The equation of state of the Kondo–Hubbard model on the comb

Spin-½ electrons move on an infinite one-dimensional lattice with sites A and B in each cell. Each site i also has a localized spin ½, labelled i′. Each cell's bonds, with the far end's cell offset in brackets, are of two types:
  α (backbone): A–A(1), with t = 1
  β (teeth): A–B, with t = 0.7
Coordination numbers are 3 for A, and 1 for B.

  H = −Σ_bonds t T_ij + Σ_sites [U d_i + J_K S_i·S_i′],

with T_ij = Σ_σ (c†_iσ c_jσ + h.c.), n_i = n_i↑ + n_i↓, d_i = n_i↑ n_i↓ and S_i the spin at i. Here U = 12 and J_K = 1. Let e(n) be the ground-state energy per site at n electrons per site. What do bounds on it prove about the chemical potential, the charge gap at n = 1 and phase separation?

Bounds are rounded outwards (lower ones down, upper ones up), and the lines' intercepts down. Percentages come from the printed numbers.

Lower bounds come from Anderson's argument. In a symmetry-averaged state equivalent terms have equal means, so one cell of H − μ Σ n_i has the same mean as any cluster operator h with the same total coefficient for each type of term. That mean is at least the lowest level of h over all particle numbers. The coefficients are optimized on the sites A0 B0 A1, and then on A0 A1 B1 A2 A3, there with T_ij and S_i·S_j allowed on further pairs, in 12 s a point. Sites are named by position, so B1 is site B of cell 1. Upper bounds are from matrix-product states of bond dimension up to 56. The gap between the two is given relative to the energy that the upper bound gains over uncorrelated sites, filled at random so as to minimize just the on-site terms.

At n = 1, with sites numbered from 1 as listed, the coefficients on three sites, at μ = 6, round to
  h = −T_13 − 0.7 T_12 + S_1·S_1′ + S_2·S_2′ + 12.16 d_1 − 0.16 d_3 + 12 d_2 − 6.08 n_1 + 0.08 n_3 − 6 n_2.
With 0, 1, 2, … electrons the lowest levels are about 0.00, −7.41, −13.761, −13.762, −13.761, −7.41, 0.00. The proved minimum gives e ≥ [−13.7618 + 6 × 2]/2 ≥ −0.881.

The table's other lower bounds, including all those on 5 sites, come from separate certificates that are not shown. Unless stated otherwise, what follows uses the better lower bound in each row. Each certificate holds at every density, as a line of slope μ below e(n).
n | lower bound, 3 sites | lower bound, 5 sites | upper bound | uncorrelated sites | gap | the better bound's line
1/4 | −0.684 | −0.569 | −0.531 | −0.188 | 11% | −0.18 − 1.557n
1/2 | −0.928 | −0.811 | −0.786 | −0.375 | 6.1% | −0.456 − 0.71n
3/4 | −1.086 | −0.961 | −0.917 | −0.563 | 12% | −0.835 − 0.168n
1 | −0.881 | −0.813 | −0.810 | −0.750 | 5.0% | −6.8 + 5.987n
7/6 | 0.979 | 1.048 | 1.083 | 1.375 | 12% | −12.536 + 11.643n
5/4 | 1.914 | 2.039 | 2.083 | 2.438 | 12% | −13.171 + 12.168n
3/2 | 5.072 | 5.189 | 5.214 | 5.625 | 6.1% | −13.876 + 12.71n
5/3 | 7.212 | 7.323 | 7.374 | 7.750 | 14% | −14.352 + 13.005n
7/4 | 8.316 | 8.431 | 8.469 | 8.813 | 11% | −15.294 + 13.557n
Exactly, e(0) = 0 and e(2) = 12.

Since e is convex, its slopes on either side of n lie between those of any chords to a lower and a higher density. The best chords give:
  n = 1/4: μ ≥ (−0.569 − 0)/0.25 ≥ −2.28 and μ ≤ (−0.786 + 0.569)/0.25 ≤ −0.86
  n = 1/2: μ ≥ (−0.811 + 0.531)/0.25 ≥ −1.12 and μ ≤ (−0.917 + 0.811)/0.25 ≤ −0.42
  n = 3/4: μ ≥ (−0.961 + 0.786)/0.25 ≥ −0.70 and μ ≤ (−0.810 + 0.961)/0.25 ≤ 0.61
  n = 1: μ ≥ (−0.813 + 0.917)/0.25 ≥ 0.41 and μ ≤ (1.083 + 0.813)/(1/6) ≤ 11.38
  n = 7/6: μ ≥ (1.048 + 0.810)/(1/6) ≥ 11.14 and μ ≤ (2.083 − 1.048)/(1/12) ≤ 12.42
  n = 5/4: μ ≥ (2.039 − 1.083)/(1/12) ≥ 11.47 and μ ≤ (5.214 − 2.039)/0.25 ≤ 12.70
  n = 3/2: μ ≥ (5.189 − 2.083)/0.25 ≥ 12.42 and μ ≤ (7.374 − 5.189)/(1/6) ≤ 13.11
  n = 5/3: μ ≥ (7.323 − 5.214)/(1/6) ≥ 12.65 and μ ≤ (8.469 − 7.323)/(1/12) ≤ 13.76
  n = 7/4: μ ≥ (8.431 − 5.214)/0.25 ≥ 12.86 and μ ≤ (12 − 8.431)/0.25 ≤ 14.28
The charge gap at n = 1, the jump of the slope, is at most 11.38 − 0.41 = 10.97. Chords cannot show that it is positive.

If two densities coexist, e is linear between them. That rules out these pairs, and any that enclose them:
  0 and 1/2: mixed with weights 1/2 and 1/2, they have energy at least −0.406, but e(1/4) ≤ −0.531;
  1/4 and 3/4: mixed with weights 1/2 and 1/2, they have energy at least −0.765, but e(1/2) ≤ −0.786;
  1/2 and 1: mixed with weights 1/2 and 1/2, they have energy at least −0.812, but e(3/4) ≤ −0.917;
  3/4 and 7/6: mixed with weights 2/5 and 3/5, they have energy at least 0.244, but e(1) ≤ −0.810;
  1 and 5/4: mixed with weights 1/3 and 2/3, they have energy at least 1.088, but e(7/6) ≤ 1.083;
  7/6 and 3/2: mixed with weights 3/4 and 1/4, they have energy at least 2.0832, but e(5/4) ≤ 2.083;
  5/4 and 7/4: mixed with weights 1/2 and 1/2, they have energy at least 5.235, but e(3/2) ≤ 5.214;
  5/3 and 2: mixed with weights 3/4 and 1/4, they have energy at least 8.492, but e(7/4) ≤ 8.469.

At a given μ the density minimizes e − μn. A line a + sn and a trial value Φ of e − μn then require a + (s − μ)n ≤ Φ.
  At μ = 1.5 the state with n = 1 reaches −2.310, so n ≥ (−2.310 + 0.835)/(−0.168 − 1.5) ≥ 0.88 and n ≤ (−2.310 + 6.800)/(5.987 − 1.5) ≤ 1.01.
  At μ = 4.5 the state with n = 1 reaches −5.310, so n ≥ (−5.310 + 0.835)/(−0.168 − 4.5) ≥ 0.95 and n ≤ (−5.310 + 6.800)/(5.987 − 4.5) ≤ 1.01.
  At μ = 7.5 the state with n = 1 reaches −8.310, so n ≥ (−8.310 + 6.800)/(5.987 − 7.5) ≥ 0.99 and n ≤ (−8.310 + 12.536)/(11.643 − 7.5) ≤ 1.03.
  At μ = 10.5 the state with n = 1 reaches −11.310, so n ≥ (−11.310 + 6.800)/(5.987 − 10.5) ≥ 0.99 and n ≤ (−11.310 + 12.536)/(11.643 − 10.5) ≤ 1.08.